Quantum free energy of a uniaxial quartic trap at T = 1/2

With ħ and Boltzmann's constant 1, H = (p_x² + p_y² + p_z²)/2 + V on the whole of space, and V = (9/2)x² + (9/2)y² + (x² + y² + z²)². Bound F = −T ln Z, where Z = tr e^(−H/T).

Bounds are rounded outwards (lower ones down, upper ones up), and the gaps between them come from the printed numbers, unless stated otherwise.

Expanded, V = x⁴ + 2x²y² + 2x²z² + y⁴ + 2y²z² + z⁴ + (9/2)x² + (9/2)y².

Take a Gaussian state centred at 0 with covariances [7/50, 0, 0; 0, 7/50, 0; 0, 0, 13/50] in position and [9/5, 0, 0; 0, 9/5, 0; 0, 0, 1] in momentum. By Wick, ⟨x⁴⟩ = 147/2500, ⟨x²y²⟩ = 49/2500, ⟨x²z²⟩ = 91/2500, ⟨y⁴⟩ = 147/2500, ⟨y²z²⟩ = 91/2500, ⟨z⁴⟩ = 507/2500, ⟨x²⟩ = 7/50 and ⟨y²⟩ = 7/50, so ⟨H⟩ = 23/10 + 147/2500 + 49/1250 + 91/1250 + 147/2500 + 91/1250 + 507/2500 + 63/100 + 63/100 = 10163/2500. The covariances' product has eigenvalues (n + ½)² = 63/250, 63/250, 13/50, and those Bose occupations give the entropy S = Σ[(n + 1)ln(n + 1) − n ln n] ≈ 0.0845. Any state has ⟨H⟩ − TS ≥ F (Gibbs–Bogoliubov), so F ≤ 4.0230.

Oscillator states |n,m,l⟩ of frequencies 7/2, 7/2 and 2 have ⟨H⟩ = (6/49)n² + (8/49)nm + (2/7)nl + (6/49)m² + (2/7)ml + (3/8)l² + (663/196)n + (663/196)m + (93/56)l + 3159/784, whose lowest values are 4.029, 6.065, 7.534, 7.534, 8.851, 9.856, 9.856. By Peierls's inequality their Boltzmann factors sum to at most Z, so all those with n, m, l ≤ 9 together give F ≤ 4.0200.

From below, V = (35/6)x² + (35/6)y² + (4/3)z² − 4/9 + P with P = (x² + y² + z² − 2/3)² ≥ 0. Dropping P lowers every level, and leaves a harmonic well with floor −4/9 and ω² = 8/3, 35/3, 35/3. The floor plus Σ T ln(2 sinh(ω/2T)), about −0.44444 + 0.79704 + 1.70729 + 1.70729, gives F ≥ 3.7671.

Another split, picked for its gap in a larger basis, is V = (19/2)x² + (19/2)y² + 5z² − 25/4 + P with P = (x² + y² + z² − 5/2)². Now keep P, and let Π project on the harmonic well's states of few quanta. The levels of ΠHΠ bound F from above. Replacing P by the smaller PΠ(ΠPΠ)⁻¹ΠP (Bazley–Fox) bounds it from below, and changes only finitely many harmonic levels, so the rest sum exactly. Gaps are relative to the estimated mean energy above V's minimum, Δ ≈ 4.06.
quanta | states | F ≥ | F ≤ | gap/Δ | time
1 | 4 | 3.820 | 4.246 | 10% | <0.01 s
2 | 10 | 4.002 | 4.013 | 0.27% | 0.01 s
3 | 20 | 4.0050 | 4.0075 | 0.062% | 0.02 s
4 | 35 | 4.00539 | 4.00605 | 0.016% | 0.03 s
6 | 84 | 4.005456 | 4.005509 | 0.0013% | 0.1 s
8 | 165 | 4.0054616 | 4.0054660 | 0.00011% | 0.2 s
11 | 364 | 4.0054621 | 4.0054623 | 4.9×10⁻⁶% | 0.9 s
With 20 states the first levels lie in [4.016, 4.019], [5.970, 5.973], [7.5059, 7.5069], [7.5059, 7.5069], [8.32, 8.73], [9.59, 9.93], [9.59, 9.93]. With the first split, 84 states would leave an unrounded gap of 0.021% of Δ.

These are the bounds on F over a range of temperatures, with each simple method's parameters chosen anew.
T | harmonic: F ≥ | 364 states | Gaussian: F ≤ | Peierls: F ≤
1 | 3.503 | [3.812, 3.813] | 3.847 | 3.841
1/2 | 3.767 | [4.005, 4.006] | 4.023 | 4.020
1/4 | 3.790 | [4.016, 4.017] | 4.031 | 4.030
1/8 | 3.790 | [4.016, 4.017] | 4.031 | 4.030